Casimir bounds for Mn₁₅ as a 15-site fragment of the honeycomb lattice

All 15 sites are Mn³⁺ (s = 2). H = Σ J Sᵢ·Sⱼ over 15 bonds (model values, cm⁻¹):
J = 20 on 1–2, 2–4, 3–4, 3–7, 4–8, 5–6, 5–9, 7–10, 8–9, 8–11, 9–12, 10–11, 11–14, 12–13, 14–15
Bound E₀, the lowest of its 3.1×10¹⁰ energies, by splitting H into solvable pieces.

Bounds are rounded outwards (lower ones down, upper ones up). Gaps, the slack and its shares come from the printed numbers.

If H is a sum of pieces, E₀ is at least the sum of their lowest eigenvalues. S(A) sums the spins on the sites A, so S(A)² = Σ s(s+1) + 2Σ Sᵢ·Sⱼ. Two such spins of sizes a and b, coupled to c (written a ⊗ b → c), have S(A)·S(B) = [c(c+1) − a(a+1) − b(b+1)]/2. Images are under the 4 symmetries generated by (1 15)(2 14)(3 10)(4 11) and (5 12)(6 13).

Minimizing each bond, E₀ ≥ −15×20×2×(2 + 1) = −1800. That would need S₄·S(2,3,8) = −3×6 = −18, below its minimum −14.

A star is a site with some of its neighbours. A linear program shares the couplings among stars:
  20 S₈·S(4,9,11) ≥ −20×2×(6 + 1) = −280
  20 S₂·S(1,4) ≥ −20×2×(4 + 1) = −200; likewise S₁₄·S(11,15)
  20 S₃·S(4,7) ≥ −20×2×(4 + 1) = −200; likewise S₁₀·S(7,11)
  20 S₅·S(6,9) ≥ −20×2×(4 + 1) = −200; likewise S₁₂·S(9,13)
So E₀ ≥ −280 − 2×200 − 2×200 − 2×200 = −1480.

Any state's mean energy bounds E₀ from above. A collinear state with 2, 3, 5, 8, 10, 12, 14 down satisfies every bond and gives −15×80 = −1200. In a coupled state Sᵢ acts as gᵢS(A) (projection theorem), with g = 1 at first. Joining A to B adds the energy K times the product S(A)·S(B), where K = Σ J gᵢgⱼ over the bonds between them:
  Align S(1,4) to 4: g = 1/2.
  Align S(3,10) to 4: g = 1/2.
  Align S(9,13) to 4: g = 1/2.
  S(9,13) with S₁₂, 4 ⊗ 2 → 2: product (6 − 20 − 6)/2 = −10, K = 2×20×(1/2) = 20, energy −200; g scales by (20 − 10)/6 = 5/3 and −2/3.
  S₆ with S(9,12,13), 2 ⊗ 2 → 4: product (20 − 6 − 6)/2 = 4, K = 0, energy 0; g scales by 1/2 and 1/2.
  S₅ with S(6,9,12,13), 2 ⊗ 4 → 2: product (6 − 6 − 20)/2 = −10, K = 20×(1/2) + 20×(5/12) = 55/3, energy −550/3; g scales by (6 − 10)/6 = −2/3 and 5/3.
  S(1,4) with S₂, 4 ⊗ 2 → 2: product (6 − 20 − 6)/2 = −10, K = 2×20×(1/2) = 20, energy −200; g scales by (20 − 10)/6 = 5/3 and −2/3.
  S(5,6,9,12,13) with S₁₁, 2 ⊗ 2 → 4: product (20 − 6 − 6)/2 = 4, K = 0, energy 0; g scales by 1/2 and 1/2.
  S(1,2,4) with S(5,6,9,11,12,13), 2 ⊗ 4 → 6: product (42 − 6 − 20)/2 = 8, K = 0, energy 0; g scales by (6 + 8)/42 = 1/3 and 2/3.
  S(1,2,4,5,6,9,11,12,13) with S₈, 6 ⊗ 2 → 4: product (20 − 42 − 6)/2 = −14, K = 20×(5/18) + 20×(25/108) + 20×(1/3) = 455/27, energy −6370/27; g scales by (42 − 14)/20 = 7/5 and −2/5.
  S(1,2,4,5,6,8,9,11,12,13) with S₁₅, 4 ⊗ 2 → 6: product (42 − 20 − 6)/2 = 8, K = 0, energy 0; g scales by (20 + 8)/42 = 2/3 and 1/3.
  S(3,10) with S₇, 4 ⊗ 2 → 2: product (6 − 20 − 6)/2 = −10, K = 2×20×(1/2) = 20, energy −200; g scales by (20 − 10)/6 = 5/3 and −2/3.
  S(3,7,10) with S₁₄, 2 ⊗ 2 → 4: product (20 − 6 − 6)/2 = 4, K = 0, energy 0; g scales by 1/2 and 1/2.
  S(1,2,4,5,6,8,9,11,12,13,15) with S(3,7,10,14), 6 ⊗ 4 → 2: product (6 − 42 − 20)/2 = −28, K = 20×(7/27)×(5/12) + 20×(14/45)×(5/12) + 20×(14/45)×(1/2) + 20×(1/3)×(1/2) = 907/81, energy −25396/81.
So E₀ ≤ −3×200 − 550/3 − 6370/27 − 25396/81 < −1332.7, with S = 2.

method | certified E₀ | relative gap to −1408.1
15 bonds | ≥ −1800.0 | 28%
+ 23 stars | ≥ −1480.0 | 5.1%
+ mixtures of S(A)², S(B)², S(A)·S(B) on pairs, ≤ 6 connected sites, stars or bicliques (0.9 s) | ≥ −1480.0 | 5.1%
SDP, ⟨O†O⟩ ≥ 0 for O linear in the spins (49 moments, <0.1 s) | ≥ −1800.1 | 28%
SDP, O quadratic (1974 moments, 5 s) | ≥ −1414.4 | 0.45%
collinear | ≤ −1200.0 | 15%
coupled | ≤ −1332.7 | 5.4%
matrix-product state (80 multiplets kept, S = 2, 4 s) | ≤ −1408.1 | 0

Uncertified ⟨Sᵢ·Sⱼ⟩, averaged over images, in the matrix-product state (coupled state in brackets): −5.29 (−4.83) on 1–2, −4.35 (−4.68) on 2–4, −4.58 (−3.33) on 3–4, −4.83 (−5.00) on 3–7, −4.35 (−4.28) on 4–8, −5.26 (−5.00) on 5–6, −4.38 (−4.58) on 5–9, −4.32 (−3.24) on 8–9. The last split's slack, −1408.1 + 1480 = 71.9, divides among its pieces by how far their means in that state (from unrounded correlations) exceed their minima:
piece | mean | minimum | share with images
20 S₃·S(4,7) | −188.2 | −200 | 33%
20 S₈·S(4,9,11) | −260.2 | −280 | 28%
20 S₂·S(1,4) | −192.9 | −200 | 20%
20 S₅·S(6,9) | −192.9 | −200 | 20%
Rounding makes the shares total 101%.